A relativistic kinetic energy with a quartic potential on the line

(a) A particle on the line has H = √(p² + M²) + V with M = 1 and V = 4x⁴ − x² + 9|x| (ħ = c = 1). Enclose its lowest energy E₀.
(b) As in (a), with V = 4x⁴ − 2x² + 9|x|.
(c) As in (a), with V = 4x⁴ − 9x² + 9|x|.

Bounds are rounded outwards (lower ones down, upper ones up). Gaps and percentages come from the rounded numbers as printed.

(a) As e^(−t|p|) preserves positivity, Barta's |p| ≥ (|p|φ)/φ holds for φ > 0. On the Poisson kernel b(b² + x²)^(−1), |p| acts as −∂/∂b. Take x > 0, since all terms are even. By Cauchy–Schwarz, √(p² + M²) ≥ k|p| + M√(1 − k²) for 0 ≤ k ≤ 1.

φ = (9/100 + x²)^(−1) gives |p| ≥ (3/10 − 10x²/3)/(9/100 + x²). With k = 4/5 and U = V + (4/5)((3/10 − 10x²/3)/(9/100 + x²)),
  (100x² + 9)(U − 21/8) = 400x⁶ − 64x⁴ + 900x³ − 3229x²/6 + 81x + 3/8 = (x − 3/10)²(400x⁴ + 240x³ + 44x² + 4524x/5 + 113/150) + x/50 + 192/625 ≥ 0
so E₀ ≥ 21/8 + 3/5 = 129/40 > 3.22.

Upper bound. The state ψ = e^(−a²x²/2) has ⟨H⟩ ≤ √(a²/2 + 1) + 3/a⁴ − 1/(2a²) + 9/(√π·a), by concavity of the root. That is least near a = 2.87, and a = 3 gives E₀ ≤ √22/2 + 1/27 − 1/18 + 3/√π < 4.02.

So 3.22 ≤ E₀ ≤ 4.02, a gap of 30% of the height above M + min V (2.70). Numerically (uncertified) E₀ ≈ 3.703. On the same scale the lower bound misses it by 18%, and the upper by 12%.

(b) φ = (25/256 + x²)^(−1) gives |p| ≥ (5/16 − 16x²/5)/(25/256 + x²). With k = 4/5 and U = V + (4/5)((5/16 − 16x²/5)/(25/256 + x²)),
  (256x² + 25)(U − 64/25) = 1024x⁶ − 412x⁴ + 2304x³ − 34018x²/25 + 225x = x(x − 1/3)²[(x − 1)²(1024x + 2025) + 2117x²/3 + 73238x/25] + 1936x⁴/75 + 93709x³/675 ≥ 0
so E₀ ≥ 64/25 + 3/5 = 79/25 = 3.16.

Upper bound. The state ψ = e^(−a²x²/2) has ⟨H⟩ ≤ √(a²/2 + 1) + 3/a⁴ − 1/a² + 9/(√π·a), by concavity of the root. That is least near a = 2.79, and a = 3 gives E₀ ≤ √22/2 + 1/27 − 1/9 + 3/√π < 3.97.

So 3.16 ≤ E₀ ≤ 3.97, a gap of 31% of the height above M + min V (2.65). Numerically (uncertified) E₀ ≈ 3.652. On the same scale the lower bound misses it by 19%, and the upper by 12%.

(c) φ = (1/9 + x²)^(−1) gives |p| ≥ (1/3 − 3x²)/(1/9 + x²). With k = 3/5 and U = V + (3/5)((1/3 − 3x²)/(1/9 + x²)),
  (9x² + 1)(U − 76/45) = 36x⁶ − 77x⁴ + 81x³ − 202x²/5 + 9x + 1/9 = (x − 2/3)²[x(x − 1/2)²(36x + 84) + 46x² + 1/4] + 43x²/180 ≥ 0
so E₀ ≥ 76/45 + 4/5 = 112/45 > 2.48.

Upper bound. The state ψ = e^(−a²x²/2) has ⟨H⟩ ≤ √(a²/2 + 1) + 3/a⁴ − 9/(2a²) + 9/(√π·a), by concavity of the root. That is least near a = 1.92, and a = 2 gives E₀ ≤ √3 + 3/16 − 9/8 + 9/(2√π) < 3.34.

So 2.48 ≤ E₀ ≤ 3.34, a gap of 40% of the height above M + min V (2.15). Numerically (uncertified) E₀ ≈ 3.151. On the same scale the lower bound misses it by 31%, and the upper by 8.8%.